Bazley's bounds for two particles in a three-dimensional trap, with van der Waals repulsion

Two particles in ℝ³ have H = ½(p₁² + p₂² + r₁² + r₂²) + V in oscillator units, with V = 30/r⁶ at distance r. E is the lowest level with relative angular momentum 1 (as for polarized fermions) and an unexcited centre of mass.

Bounds are rounded outwards (lower ones down, upper ones up). Gaps come from the printed numbers.

Write the state as f(r) times the free r exp(−r²/4). On f, H = 4 + K + V, and means ⟨…⟩ have the weight r⁴ exp(−r²/2). Here Krᵏ = k rᵏ − k(k + 3) rᵏ⁻², so Kr² = −10 + 2r². ⟨Krᵏ⟩ = 0 gives ⟨r²⟩ = 5, ⟨r⁴⟩ = 35, ⟨r⁶⟩ = 315, ⟨r⁸⟩ = 3465 and ⟨r¹⁰⟩ = 45045.

K has eigenfunctions f₀ = 1 and f₁ = 1 − (1/5)r², at 0 and 2, and ⟨f₁²⟩ = ⟨1 − (2/5)r² + (1/25)r⁴⟩ = 1 − 2 + 7/5 = 2/5. If P projects on the first n, Schwarz's inequality gives Bazley's V ≥ P(PV⁻¹P)⁻¹P. K plus this smaller operator is an n × n matrix with all other levels untouched, so its levels are lower bounds. V⁻¹ = r⁶/30 needs
⟨f₀|r⁶|f₀⟩ = ⟨r⁶⟩ = 315
⟨f₀|r⁶|f₁⟩ = ⟨r⁶ − (1/5)r⁸⟩ = 315 − 693 = −378
⟨f₁|r⁶|f₁⟩ = ⟨r⁶ − (2/5)r⁸ + (1/25)r¹⁰⟩ = 315 − 1386 + 9009/5 = 3654/5.
Normalized, V⁻¹ ≈ [[10.50, −19.92], [−19.92, 60.90]], which is inverted before rounding.
n = 1 gives the level 30/315 ≈ 0.095 < 2, so E − 4 ≥ 0.095.
For n = 2, inverting and adding K gives [[0.251, 0.082], [0.082, 2.043]], with lowest eigenvalue 1.147 − √(0.896² + 0.082²) ≈ 0.247 < 4, so E − 4 ≥ 0.247.

Against the weight's r⁴, ⟨r⁻⁶⟩ diverges, so first-order theory gives no upper bound. Here are the bounds on E − 4, with gaps relative to V's shift of this level, about 0.734.
n | lower | below the final upper bound
1 | 0.095 | 87%
2 | 0.247 | 66%
4 | 0.543 | 26%
8 | 0.718 | 2.2%
16 | 0.7283 | 0.82%
32 | 0.73392 | 0.059%
Inner projections and Rayleigh–Ritz on 24 powers of r, odd ones included and the trial ones starting at r (0.25 s), give 0.734327 ≤ E − 4 ≤ 0.734355. Altogether 4.734327 ≤ E ≤ 4.734355.